Order of two Bloch levels at M in a hexagonal lattice with plane group p31m

A particle in the infinite continuum has H = −∇² + V, with

V = −C₁ + 0.6 C₂
C₁ = cos(2x − y) + cos(x − 2y) + cos(x + y)
C₂ = sin(3x − 2y) + sin(3x − y) − sin(2x − 3y) − sin(2x + y) − sin(x − 3y) − sin(x + 2y)

The coordinates are the phases bᵢ·r of the cell's reciprocal basis, so ∇² = ∂x² + ∂x∂y + ∂y², with energies in units of ħ²b₁²/2m. Reciprocal vectors G = (h, j) have integer entries, and |G|² = h² + hj + j².

At Bloch vector k = (1/2, 0), sector A is odd under (x, y) → (−x, −x + y). Sector B is even under (−x, −x + y). Bound their lowest levels, E_A and E_B, and Δ = E_B − E_A.

Bounds are rounded outwards (lower ones down, upper ones up). Percentages, and bounds on Δ for this V, come from the printed numbers.

Term by term V ≥ −(1×3 + 0.6×6) = −6.6, and subdividing the cell proves V ≥ v = −3.01.

Sector A has symmetrized waves of kinetic energy 0.25, 1.75, 1.75, …, of which 18 are needed.

function | kinetic energy t | mean square
f₁ = sin(x/2) | 0.25 | 1/2
f₂ = cos(3x/2 − y) − cos(x/2 + y) | 1.75 | 1
f₃ = sin(3x/2 − y) + sin(x/2 + y) | 1.75 | 1
f₄ = cos(3x/2 − 2y) − cos(x/2 − 2y) | 3.25 | 1
f₅ = sin(3x/2 − 2y) − sin(x/2 − 2y) | 3.25 | 1
f₆ = cos(5x/2 − y) − cos(3x/2 + y) | 4.75 | 1
f₇ = sin(5x/2 − y) + sin(3x/2 + y) | 4.75 | 1
f₈ = cos(5x/2 − 2y) − cos(x/2 + 2y) | 5.25 | 1
f₉ = sin(5x/2) | 6.25 | 1/2
f₁₀ = cos(5x/2 − 3y) − cos(x/2 − 3y) | 7.75 | 1
f₁₁ = sin(5x/2 − 3y) − sin(x/2 − 3y) | 7.75 | 1
f₁₂ = cos(7x/2 − 2y) − cos(3x/2 + 2y) | 9.25 | 1
f₁₃ = sin(7x/2 − 2y) + sin(3x/2 + 2y) | 9.25 | 1
f₁₄ = cos(7x/2 − y) − cos(5x/2 + y) | 9.75 | 1
f₁₅ = cos(5x/2 − 4y) − cos(3x/2 − 4y) | 12.25 | 1
f₁₆ = cos(7x/2 − 4y) − cos(x/2 − 4y) | 14.25 | 1
f₁₇ = cos(9x/2 − 2y) − cos(5x/2 + 2y) | 15.25 | 1
f₁₈ = cos(9x/2 − 3y) − cos(3x/2 + 3y) | 15.75 | 1

C₁f₁ = −(1/2) f₃ + (1/2) f₅ + (1/2) f₇
C₂f₁ = (1/2) f₆ + (1/2) f₈ + (1/2) f₁₀ − (1/2) f₁₂ − (1/2) f₁₄
Vf₁ = 0.5 f₃ − 0.5 f₅ + 0.3 f₆ − 0.5 f₇ + 0.3 f₈ + 0.3 f₁₀ − 0.3 f₁₂ − 0.3 f₁₄
C₁f₃ = −f₁ + (1/2) f₃ − (1/2) f₅ + f₉ + (1/2) f₁₁ + (1/2) f₁₃
C₂f₃ = (1/2) f₂ + (1/2) f₄ + f₈ + (1/2) f₁₀ − (1/2) f₁₄ + (1/2) f₁₅ + (1/2) f₁₆ − (1/2) f₁₇ − (1/2) f₁₈
Vf₃ = f₁ + 0.3 f₂ − 0.5 f₃ + 0.3 f₄ + 0.5 f₅ + 0.6 f₈ − f₉ + 0.3 f₁₀ − 0.5 f₁₁ − 0.5 f₁₃ − 0.3 f₁₄ + 0.3 f₁₅ + 0.3 f₁₆ − 0.3 f₁₇ − 0.3 f₁₈

So f₁ has energy θ = 0.25, and squared couplings (after normalization) w₃ = 0.5²×2 = 0.5, w₅ = 0.5²×2 = 0.5, w₆ = 0.3²×2 = 0.18, w₇ = 0.5²×2 = 0.5, w₈ = 0.3²×2 = 0.18, w₁₀ = 0.3²×2 = 0.18, w₁₂ = 0.3²×2 = 0.18 and w₁₄ = 0.3²×2 = 0.18. Orthogonal to f₁ and f₃, H ≥ t + v ≥ 1.75 − 3.01 = −1.26. So E = −1.34 is a lower bound if the Schur complement of H − E on f₁ and f₃ is nonnegative. Each other function lowers that by at most the product of its couplings over t + v − E, which leaves 1/2 × [[a, b], [b, c]], with
a = 1.59 − 0.5/1.58 − 0.68/3.08 − 0.18/3.58 − 0.18/6.08 − 0.18/7.58 − 0.18/8.08 ≥ 0.926
c = 5.18 − 0.18/0.08 − 0.68/1.58 − 0.72/3.58 − 1/4.58 − 0.68/6.08 − 0.5/7.58 − 0.18/8.08 − 0.18/10.58 − 0.18/12.58 − 0.18/13.58 − 0.18/14.08 ≥ 1.822
|b| = |1 + 0.5/1.58 − 0.36/3.58 − 0.18/6.08 − 0.18/8.08| ≤ 1.165
As a > 0 and ac ≥ b², E_A ≥ −1.34. From above, f₁ + u f₃ has energy (0.25 + 2 u + 2.5 u²)/(1 + 2 u²), and u = −0.37 gives E_A ≤ −0.11.

Sector B starts at t = 0.25, 0.75, 0.75, …, of which 19 are needed.

function | t | mean square
g₁ = cos(x/2) | 0.25 | 1/2
g₂ = cos(3x/2 − y) + cos(x/2 + y) | 1.75 | 1
g₃ = sin(3x/2 − y) − sin(x/2 + y) | 1.75 | 1
g₄ = cos(3x/2 − 2y) + cos(x/2 − 2y) | 3.25 | 1
g₅ = sin(3x/2 − 2y) + sin(x/2 − 2y) | 3.25 | 1
g₆ = cos(5x/2 − y) + cos(3x/2 + y) | 4.75 | 1
g₇ = sin(5x/2 − y) − sin(3x/2 + y) | 4.75 | 1
g₈ = sin(5x/2 − 2y) − sin(x/2 + 2y) | 5.25 | 1
g₉ = cos(5x/2) | 6.25 | 1/2
g₁₀ = sin(3x/2 − 3y) | 6.75 | 1/2
g₁₁ = cos(5x/2 − 3y) + cos(x/2 − 3y) | 7.75 | 1
g₁₂ = sin(5x/2 − 3y) + sin(x/2 − 3y) | 7.75 | 1
g₁₃ = cos(7x/2 − 2y) + cos(3x/2 + 2y) | 9.25 | 1
g₁₄ = sin(7x/2 − 2y) − sin(3x/2 + 2y) | 9.25 | 1
g₁₅ = sin(7x/2 − y) − sin(5x/2 + y) | 9.75 | 1
g₁₆ = sin(5x/2 − 4y) + sin(3x/2 − 4y) | 12.25 | 1
g₁₇ = sin(7x/2 − 4y) + sin(x/2 − 4y) | 14.25 | 1
g₁₈ = sin(9x/2 − 2y) − sin(5x/2 + 2y) | 15.25 | 1
g₁₉ = sin(9x/2 − 3y) − sin(3x/2 + 3y) | 15.75 | 1

C₁g₁ = (1/2) g₂ + (1/2) g₄ + (1/2) g₆
C₂g₁ = (1/2) g₇ + (1/2) g₈ − g₁₀ − (1/2) g₁₂ + (1/2) g₁₄ + (1/2) g₁₅
Vg₁ = −0.5 g₂ − 0.5 g₄ − 0.5 g₆ + 0.3 g₇ + 0.3 g₈ − 0.6 g₁₀ − 0.3 g₁₂ + 0.3 g₁₄ + 0.3 g₁₅
C₁g₂ = g₁ + (1/2) g₂ + (1/2) g₄ + g₉ + (1/2) g₁₁ + (1/2) g₁₃
C₂g₂ = (1/2) g₃ − (1/2) g₅ + (1/2) g₁₂ + (1/2) g₁₅ − (1/2) g₁₆ − (1/2) g₁₇ + (1/2) g₁₈ + (1/2) g₁₉
Vg₂ = −g₁ − 0.5 g₂ + 0.3 g₃ − 0.5 g₄ − 0.3 g₅ − g₉ − 0.5 g₁₁ + 0.3 g₁₂ − 0.5 g₁₃ + 0.3 g₁₅ − 0.3 g₁₆ − 0.3 g₁₇ + 0.3 g₁₈ + 0.3 g₁₉

Here θ = 0.25, and w₂ = 0.5²×2 = 0.5, w₄ = 0.5²×2 = 0.5, w₆ = 0.5²×2 = 0.5, w₇ = 0.3²×2 = 0.18, w₈ = 0.3²×2 = 0.18, w₁₀ = 0.6² = 0.36, w₁₂ = 0.3²×2 = 0.18, w₁₄ = 0.3²×2 = 0.18 and w₁₅ = 0.3²×2 = 0.18. Keeping g₁ and g₂, with E = −2.27 below 0.75 − 3.01:
a = 2.52 − 0.5/2.51 − 0.68/4.01 − 0.18/4.51 − 0.36/6.01 − 0.18/7.01 − 0.18/8.51 − 0.18/9.01 ≥ 1.984
c = 7.04 − 0.18/1.01 − 0.68/2.51 − 1/5.51 − 0.68/7.01 − 0.5/8.51 − 0.18/9.01 − 0.18/11.51 − 0.18/13.51 − 0.18/14.51 − 0.18/15.01 ≥ 6.18
|b| = |−1 − 0.5/2.51 + 0.18/7.01 − 0.18/9.01| ≤ 1.194
As a > 0 and ac ≥ b², E_B ≥ −2.27. From above, g₁ + u g₂ has energy (0.25 − 2 u + 2.5 u²)/(1 + 2 u²), and u = 0.37 gives E_B ≤ −0.11.

So far −2.16 ≤ Δ ≤ 1.23, which leaves the order open. Now let P project on a sector's n functions of least kinetic energy, listed above or not. Ritz's upper bound ignores the rest. Schur's lower bound keeps the couplings to them, but lowers V to −3.01 among them. Aronszajn's lowers W = V + 3.01 ≥ 0 to WP(PWP)⁻¹PW, and also bounds the second level, which Temple's inequality needs.

sector | n | Ritz (upper) | Schur | Aronszajn | Temple | (upper − best lower)/splitting | time
A | 1 | 0.25 | −1.65 | −1.43 | no bound | 2579% | 5 ms
A | 3 | −0.12 | −1.02 | −0.81 | no bound | 1059% | 6 ms
A | 8 | −0.452 | −0.555 | −0.546 | −0.900 | 144% | 12 ms
A | 19 | −0.5133 | −0.5220 | −0.5216 | −0.5758 | 13% | 6 ms
A | 43 | −0.520214 | −0.520290 | −0.520289 | −0.521418 | 0.12% | 9 ms
A | 95 | −0.52028172 | −0.52028176 | −0.52028177 | −0.52028291 | 6.1×10⁻⁵% | 38 ms
B | 1 | 0.25 | −2.27 | −2.27 | no bound | 3868% | 3 ms
B | 3 | 0.25 | −1.67 | −1.43 | no bound | 2579% | 14 ms
B | 8 | −0.33 | −0.83 | −0.72 | no bound | 599% | 4 ms
B | 19 | −0.549 | −0.599 | −0.595 | −4.503 | 71% | 5 ms
B | 45 | −0.58489 | −0.58551 | −0.58549 | −0.67536 | 0.92% | 39 ms
B | 103 | −0.58543130 | −0.58543147 | −0.58543147 | −0.58548737 | 0.00026% | 39 ms

Hence −0.06514975 ≤ Δ ≤ −0.06514954, and B is lower. Among all the levels at this k (uncertified), E_A is band 2 and E_B is band 1.

First-order perturbation theory gives Δ = 0, missing the splitting. Second order gives 0.25 − 0.5/1.5 − 0.5/3 − 0.68/4.5 − 0.18/5 − 0.18/7.5 − 0.18/9 − 0.18/9.5 ≈ −0.5001 for A, which is provably too high, by about 31% of |Δ|. For B it gives 0.25 − 0.5/1.5 − 0.5/3 − 0.68/4.5 − 0.18/5 − 0.36/6.5 − 0.18/7.5 − 0.18/9 − 0.18/9.5 ≈ −0.5554, which is provably too high, by about 46% of |Δ|.

With λV in place of V, the two unrounded second-order sums predict Δ ≈ −0.05538 λ².

λ | predicted | certified Δ
−1 | −0.0554 | [−0.0238, −0.0237]
0.25 | −0.00346 | [−0.00404, −0.00403]
0.5 | −0.0138 | [−0.0173, −0.0172]
1 | −0.0554 | [−0.0652, −0.0651]
2 | −0.222 | [−0.167, −0.166]
4 | −0.886 | [−0.276, −0.275]